Which solvable potential comes closest to a Martin-type power law for bottomonium?

In the continuum in three dimensions, H = −0.2∇² + V(r), in GeV and GeV⁻¹, for two quarks of mass 5, with V(r) = 7r^(1/10) − 8. With n radial nodes, bound the levels (n = 0, ℓ = 3), (n = 2, ℓ = 1), (n = 3, ℓ = 0) and (n = 2, ℓ = 3) by pointwise comparison with solvable potentials. Errors, in brackets, are relative to the kinetic energy.

Bounds are rounded outwards (lower ones down, upper ones up). Errors and the gap come from the printed numbers.

Let U be V plus the centrifugal term. If U − W ≥ c everywhere, min–max puts each level above c plus W's level, and U − W ≤ c puts it below. Each c is proved in interval arithmetic, for rounded parameters. Only some of the forms tried are listed. On each side the last is the best, leaving aside any that barely improves on a simpler one. Errors are measured from the middle of the node count's interval.

For n = 0, ℓ = 3, U = 7r^(1/10) − 8 + 2.4/r², and a validated node count gives 0.21006 < E < 0.21007, with a kinetic energy near 0.391.
- The Coulomb form, W = 0.2[s(s − 1)/r² − b/r], has the level 0.2[−b²/(2n + 2s)²]. With s = 4 and b = 11.2: W = 2.4/r² − 2.24/r and U − W ≥ 0.5588, tightest at r ≈ 2.9. Adding 0.2[−(11.2/8)²] ≈ −0.3920 gives E ≥ 0.166 (11%).
- The Pöschl–Teller form, W = 0.2[α²s(s − 1)/sinh²(αr) − α²b(b + 1) sech²(αr)], has the level 0.2[−α²(b − s − 2n)²] if b > s + 2n. With α = 0.25, s = 3.43 and b = 8.82: W = 0.10418625/sinh²(0.25r) − 1.082655 sech²(0.25r) and U − W ≥ 0.56979, tightest at r ≈ 2.1 and 3.8. Adding 0.2[−(0.25·5.39)²] ≈ −0.36315 gives E ≥ 0.2066 (0.89%).
- From below, the search found no gain from moving s away from 4 in the Coulomb form.
- The oscillator form, W = 0.2[s(s − 1)/r² + b²r²], has the level 0.2[b(4n + 2s + 1)]. With s = 4 and b = 0.436: W = 2.4/r² + 0.0380192r² and U − W ≤ −0.5258, tightest at r ≈ 3.2. Adding 0.2[0.436·9] ≈ 0.7848 gives E ≤ 0.259 (13%).
- The trigonometric Rosen–Morse form, W = 0.2[s(s − 1)α²/sin²(αr) − bα cot(αr)], has the level 0.2[−b²/(2n + 2s)² + α²(n + s)²] inside a wall at π/α. With α = 0.25, s = 4.9 and b = 13.3: W = 0.238875/sin²(0.25r) − 0.665 cot(0.25r) and U − W ≤ 0.28055, tightest at r ≈ 2.1 and 3.9. Adding 0.2[1.225² − (13.3/9.8)²] ≈ −0.06824 gives E ≤ 0.2124 (0.60%).
- From above, the search found no gain from moving s away from 4 in the oscillator form.
The gap is 1.5%. This is how far the two best curves lie from U:
r | 1.6 | 2.2 | 3.1 | 4 | 5.1
probability inside r | 2% | 14% | 51% | 84% | 98%
Pöschl–Teller, below | 0.01341 | 0.00007 | 0.00141 | 0.00035 | 0.01376
trigonometric Rosen–Morse, above | 0.00853 | 0.00013 | 0.00121 | 0.00003 | 0.00805

For n = 2, ℓ = 1, U = 7r^(1/10) − 8 + 0.4/r², and a validated node count gives 0.3840 < E < 0.3841, with a kinetic energy near 0.399.
- Coulomb, with s = 2 and b = 11.2: W = 0.4/r² − 2.24/r and U − W ≥ 0.5588, tightest at r ≈ 2.9. Adding 0.2[−(11.2/8)²] ≈ −0.3920 gives E ≥ 0.166 (55%).
- Pöschl–Teller, with α = 0.28, s = 1.58 and b = 9.07: W = 0.014369152/sinh²(0.28r) − 1.432131232 sech²(0.28r) and U − W ≥ 0.5432, tightest at r ≈ 0.91 and 4.8. Adding 0.2[−(0.28·3.49)²] ≈ −0.1910 gives E ≥ 0.352 (8.0%).
- Oscillator, with s = 2 and b = 0.313: W = 0.4/r² + 0.0195938r² and U − W ≤ −0.2604, tightest at r ≈ 4.6. Adding 0.2[0.313·13] ≈ 0.8138 gives E ≤ 0.554 (43%).
- Trigonometric Rosen–Morse, with α = 0.29, s = 2.82 and b = 9.64: W = 0.086326968/sin²(0.29r) − 0.55912 cot(0.29r) and U − W ≤ 0.2187, tightest at r ≈ 0.95 and 5.0. Adding 0.2[1.3978² − (9.64/9.64)²] ≈ 0.1908 gives E ≤ 0.410 (6.5%).

For n = 3, ℓ = 0, U = 7r^(1/10) − 8, and a validated node count gives 0.4718 < E < 0.4719, with a kinetic energy near 0.403.
- Pöschl–Teller, with α = 0.32, s = 0.74 and b = 9.2: W = −0.003940352/sinh²(0.32r) − 1.9218432 sech²(0.32r) and U − W ≥ 0.5119, tightest at r ≈ 0.36 and 5.1. Adding 0.2[−(0.32·2.46)²] ≈ −0.12394 gives E ≥ 0.387 (21%).
- Oscillator, with s = 1 and b = 0.272: W = 0.0147968r² and U − W ≤ −0.1452, tightest at r ≈ 5.3. Adding 0.2[0.272·15] ≈ 0.8160 gives E ≤ 0.671 (49%).
- Trigonometric Rosen–Morse, with α = 0.29, s = 2.03 and b = 8.39: W = 0.035168938/sin²(0.29r) − 0.48662 cot(0.29r) and U − W ≤ 0.2554, tightest at r ≈ 0.67 and 5.8. Adding 0.2[1.4587² − (8.39/10.06)²] ≈ 0.2865 gives E ≤ 0.542 (17%).

For n = 2, ℓ = 3, U = 7r^(1/10) − 8 + 2.4/r², and a validated node count gives 0.63902 < E < 0.63903, with a kinetic energy near 0.411.
- Coulomb, with s = 4 and b = 17.1: W = 2.4/r² − 3.42/r and U − W ≥ 0.8944, tightest at r ≈ 4.2. Adding 0.2[−(17.1/12)²] ≈ −0.4061 gives E ≥ 0.488 (37%).
- Pöschl–Teller, with α = 0.18, s = 3.28 and b = 13.7: W = 0.048460032/sinh²(0.18r) − 1.3050072 sech²(0.18r) and U − W ≥ 0.893, tightest at r ≈ 2.0 and 6.6. Adding 0.2[−(0.18·6.42)²] ≈ −0.2671 gives E ≥ 0.625 (3.4%).
- Oscillator, with s = 4 and b = 0.248: W = 2.4/r² + 0.0123008r² and U − W ≤ −0.0685, tightest at r ≈ 5.8. Adding 0.2[0.248·17] ≈ 0.8432 gives E ≤ 0.775 (33%).
- Trigonometric Rosen–Morse, with α = 0.19, s = 5.21 and b = 16.7: W = 0.158364202/sin²(0.19r) − 0.6346 cot(0.19r) and U − W ≤ 0.54158, tightest at r ≈ 6.6. Adding 0.2[1.3699² − (16.7/14.42)²] ≈ 0.10708 gives E ≤ 0.6487 (2.4%).

By these comparisons, the step from (n = 0, ℓ = 3) up to (n = 2, ℓ = 1) is between 0.139 and 0.204, which proves their order.